Thermal correlation of the spin-½ XXZ model on the sawtooth chain at T = 16

The infinite sawtooth chain has sites A and B in each cell (x). With a bare letter meaning cell 0, the bonds of type 1 are the translates of A–B and A–B(−1); those of type 2 are the translates of A–A(1). Each site has Pauli matrices X, Y, Z, and H is the sum of −XᵢXⱼ − YᵢYⱼ − 3 ZᵢZⱼ over bonds of type 1 and −(1/2) XᵢXⱼ − (1/2) YᵢYⱼ − (3/2) ZᵢZⱼ over bonds of type 2. Bound ⟨Z₁Z₂⟩, where spin 1 is on A and spin 2 is on B, in any equilibrium state at temperature T = 16 that has all of H's symmetries.

Bounds are rounded outwards (lower ones down, upper ones up), unless marked "about". Gaps come from the printed numbers.

In equilibrium no local operator a can lower the free energy, which gives the energy–entropy balance ⟨a†[H,a]⟩/T ≥ ⟨a†a⟩ ln(⟨a†a⟩/⟨aa†⟩). The right side is convex, and so at least its tangent (1 + t)⟨a†a⟩ − c⟨aa†⟩ whenever c ≥ eᵗ.

Number the nearby sites 3 = B(−1), 4 = A(1), 5 = A(−1). Then [H, X₁] = 2iZ₁Y₂ − 6iY₁Z₂ + 2iZ₁Y₃ − 6iY₁Z₃ + iZ₁Y₄ + iZ₁Y₅ − 3iY₁Z₄ − 3iY₁Z₅ and [H, Z₁] = 2iY₁X₂ − 2iX₁Y₂ + 2iY₁X₃ − 2iX₁Y₃ + iY₁X₄ + iY₁X₅ − iX₁Y₄ − iX₁Y₅, and so on. Symmetry, with complex conjugation, reduces the averages needed below to m₁ = ⟨Z₁Z₂⟩, m₂ = ⟨X₁X₂⟩, m₃ = ⟨X₁X₄⟩, m₄ = ⟨Z₁Z₄⟩, m₅ = ⟨Z₂Z₃⟩, m₆ = ⟨Z₂Z₅⟩, m₇ = ⟨X₂X₃⟩ and m₈ = ⟨X₂X₅⟩. Each inequality is scaled to whole numbers.

For a lower bound:
a = X₁X₂ − Y₁Y₂ has ⟨a†a⟩ = 2 + 2m₁, ⟨aa†⟩ = 2 + 2m₁ and ⟨a†[H,a]⟩ = 30m₁ + 8m₂ + 4m₃ + 24m₄ + 12m₅ + 6m₆, and with t = 0, c = 1 gives 15m₁ + 4m₂ + 2m₃ + 12m₄ + 6m₅ + 3m₆ ≥ 0.
a = X₂ + X₁ + iZ₁Y₂ has ⟨a†a⟩ = 3 − 2m₁ + 4m₂, ⟨aa†⟩ = 3 + 2m₁ and ⟨a†[H,a]⟩ = −8 + 32m₁ − 2m₂ + 6m₃ − 6m₄ + 4m₇ + 2m₈, and with t = 1/8, c = 17/15 gives −57 + 782m₁ − 555m₂ + 45m₃ − 45m₄ + 30m₇ + 15m₈ ≥ 0.
a = X₂ − X₁ − iY₁Z₂ + iZ₁Y₂ has ⟨a†a⟩ = 4 − 4m₁ − 8m₂, ⟨aa†⟩ = 4 + 4m₁ and ⟨a†[H,a]⟩ = −32 + 50m₁ + 76m₂ − 12m₅ − 6m₆ − 8m₇ − 4m₈, and with t = −1/4, c = 11/14 gives −104 + 519m₁ + 602m₂ − 42m₅ − 21m₆ − 28m₇ − 14m₈ ≥ 0.
The positive operator (1 − X₁X₄)(1 − Y₁Y₄) gives 1 − 2m₃ − m₄ ≥ 0.
Added with weights 46, 8, 7, 215, these make −969 + 10579m₁ − 42m₂ + 22m₃ − 23m₄ − 18m₅ − 9m₆ + 44m₇ + 22m₈ ≥ 0. As no m exceeds 1 in size, m₁ ≥ 789/10579, about 0.075.

For an upper bound:
a = X₂ − iZ₁Y₂ has ⟨a†a⟩ = 2 + 2m₁, ⟨aa†⟩ = 2 − 2m₁ and ⟨a†[H,a]⟩ = 12 + 24m₁ + 8m₂ + 4m₃ + 12m₄, and with t = 1, c = 11/4 gives 9 − 32m₁ + 2m₂ + m₃ + 3m₄ ≥ 0.
a = X₂ − X₁ + iY₁Z₂ − iZ₁Y₂ has ⟨a†a⟩ = 4 + 4m₁, ⟨aa†⟩ = 4 − 4m₁ − 8m₂ and ⟨a†[H,a]⟩ = 32 + 62m₁ + 16m₂ + 8m₃ + 24m₄ + 12m₅ + 6m₆, and with t = 1, c = 11/4 gives 40 − 121m₁ − 168m₂ + 4m₃ + 12m₄ + 6m₅ + 3m₆ ≥ 0.
The positive operator (1 − X₁X₄)(1 − Y₁Y₄) gives 1 − 2m₃ − m₄ ≥ 0.
Added with weights 72, 1, 38, these make 726 − 2425m₁ − 24m₂ + 190m₄ + 6m₅ + 3m₆ ≥ 0. As no m exceeds 1 in size, m₁ ≤ 949/2425, about 0.391.

Imposing this for every a on k connected sites, at 12 equally spaced t up to ±0.6875, with stationarity and positive density matrices on k + 1 sites, is a semidefinite program. Gaps are relative to a 14-site cluster's uncertified 0.20.
k | shapes of k sites | unknown averages | m₁ ≥ | m₁ ≤ | gap | time
1 | 2 | 4 | −0.204 | 1.000 | 602% | 0.1 s
2 | 2 | 10 | 0.125 | 0.271 | 73% | 0.2 s
3 | 4 | 67 | 0.171 | 0.224 | 27% | 3 s

At k = 3, the range is [−0.945, 1.000] without the balance inequalities, [0.171, 0.419] with only the negative t, [0.135, 0.224] with only the positive t, and [0.170, 0.230] with four t up to ±0.5625. Leaving out stationarity gives [0.170, 0.224]. At other temperatures, with the t spaced to suit, it is [0.046, 0.049] at T = 64, [0.091, 0.102] at T = 32, [0.276, 0.515] at T = 8 and [0.368, 0.867] at T = 4.